Rydberg blockade on an 18-site patch of the triangular lattice, at detuning Δ = 1.5

18 atoms sit on a triangular grid of spacing 1 (dots are empty):
   1   .   .   .
 2   3   4   5
   6   7   8   9
10  11  12  13
  14  15  16  17
 .   .   .  18
A radius of 1.3 blockades 37 pairs. No such pair may be doubly excited. In units of half the Rabi frequency, H = −Σ σˣᵢ − Δk on the allowed configurations, where k counts excited atoms and Δ = 1.5. Bound the lowest energy E₀.

Bounds, including those on Hψ/ψ, ⟨k⟩ and the cliques' levels, are rounded outwards (lower ones down, upper ones up) unless marked ≈. Widths come from the printed bounds.

Keeping the blockade only inside the cliques {1,2,3}, {4,5}, {6,7}, {8,9,13}, {10,11,14}, {12,15,16}, {17,18} enlarges the space, which can only lower the energy. Each clique is then a superatom whose drive grows as √size, with lowest level −(1.5 + √(2.25 + 4×3))/2 > −2.638 and −(1.5 + √(2.25 + 4×2))/2 > −2.351, so E₀ ≥ −4×2.638 − 3×2.351 = −17.605.

Off-diagonal elements are ≤ 0, so E₀ ≥ min Hψ/ψ for any ψ > 0 (Barta). The N(k) configurations with k excitations leave at most F(k) atoms free to be excited. Take ψ = 0.98ᵏ. Then Hψ/ψ (last column) is lowest for an excited set that leaves the most free:
k | N | such a set | its free atoms | F | −k/0.98 − 1.5k − 0.98F ≥
0 | 1 | {} | {1…18} | 18 | −17.64
1 | 18 | {1} | {4…18} | 15 | −17.23
2 | 116 | {1,18} | {4…15} | 12 | −16.81
3 | 336 | {1,4,9} | {6,10,11,12,14…18} | 9 | −16.39
4 | 447 | {1,4,6,9} | {12,14…18} | 6 | −15.97
5 | 250 | {1,4,6,9,14} | {12,16,17,18} | 4 | −16.53
6 | 56 | {1,4,6,9,12,14} | {17,18} | 2 | −17.09
7 | 4 | {1,4,6,9,12,14,17} | {} | 0 | −17.65
So this ψ gives E₀ ≥ −17.65. From above, ψ = 1.3ᵏ weights the rows by N×1.69ᵏ ≈ 1, 30.4, 331, 1622, 3646, 3446, 1305, 157. The unrounded weights give ⟨k⟩ ≥ 4.393, so E₀ ≤ −(1.5 + 2/1.3)⟨k⟩ ≤ −13.34.

Now let ψ be any function of k. Barta gives E₀ ≥ −16.6 if every ratio r(k) = ψ(k+1)/ψ(k) has F(k)r(k) ≤ 16.6 − 1.5k − k/r(k−1). Rounding each down:
  r(0) = 16.6/18 → 0.922
  r(1) = (16.6 − 1.5 − 1/0.922)/15 → 0.934
  r(2) = (16.6 − 3 − 2/0.934)/12 → 0.954
  r(3) = (16.6 − 4.5 − 3/0.954)/9 → 0.995
  r(4) = (16.6 − 6 − 4/0.995)/6 → 1.096
  r(5) = (16.6 − 7.5 − 5/1.096)/4 → 1.134
  r(6) = (16.6 − 9 − 6/1.134)/2 → 1.154
and finally 16.6 − 10.5 − 7/1.154 ≈ 0.034 ≥ 0. This is a tridiagonal eigenproblem with squared off-diagonals (k+1)F(k) = 18, 30, 36, 36, 30, 24, 14. Rayleigh's upper bound replaces F(k) by its mean (k+1)N(k+1)/N(k), giving 18, 2²×116/18 ≈ 25.8, 3²×336/116 ≈ 26.1, 4²×447/336 ≈ 21.3, 5²×250/447 ≈ 14.0, 6²×56/250 ≈ 8.06, 7²×4/56 ≈ 3.50.

Or each excited atom brings its own factor:
atoms | neighbours | factor | true occupation ≈
1, 18 | 1: {2,3} | 1.1 | 0.57
2, 17 | 2: {1,3,6} | 1.1 | 0.17
5, 14 | 5: {4,8,9} | 1.1 | 0.36
9, 10 | 9: {5,8,13} | 1.1 | 0.38
4, 15 | 4: {3,5,7,8} | 1.1 | 0.39
3, 16 | 3: {1,2,4,6,7} | 0.37 | 0.01
6, 13 | 6: {2,3,7,10,11} | 1.1 | 0.36
7, 12 | 7: {3,4,6,8,11,12} | 1.1 | 0.35
8, 11 | 8: {4,5,7,9,12,13} | 0.37 | 0.002
Of the 1228 configurations, none is worse than the first of these three:
  none excited, all free: −14×1.1 − 4×0.37 ≥ −16.880
  {1,4,6,9,12,14,17} excited, none free: −10.5 − 7/1.1 ≥ −16.864
  {1,4,6,9,12,14,18} excited, none free: −10.5 − 7/1.1 ≥ −16.864
So E₀ ≥ −16.880, against −17.65 with one factor.

Barta's and Rayleigh's bounds, each optimized separately, with parameters counted after symmetry and widths relative to the 4.0144 that driving provably gains below −10.5:
  ψ(k), from the two tridiagonal eigenvalues (7 parameters): [−16.5947, −13.5220], 77%
  a factor per excited atom (9 parameters): [−16.8663, −13.9834], 72%
  × a function of k (15 parameters): [−15.9251, −14.0411], 47%
  × a factor per free atom (23 parameters, 0.1 s): [−14.9511, −14.3746], 14%
  × pair factors at distance 2 in the blockade graph (44 parameters, 0.2 s): [−14.7345, −14.4456], 7.2%
  eigenvector (all 1228 configurations): [−14.5145, −14.5144]

With 44 parameters, the ψ found by minimizing ⟨H⟩ has min Hψ/ψ ≈ −22.06, while Barta's best ψ has ⟨H⟩ ≈ −14.36.

Eigenvectors also give E₀ ≥ −13.2717 at Δ = 1.25 and −15.8599 at 1.75. By concavity in Δ, the ground state's ⟨k⟩ lies between 4(14.5144 − 13.2717) = 4.9708 and 4(15.8599 − 14.5144) = 5.382.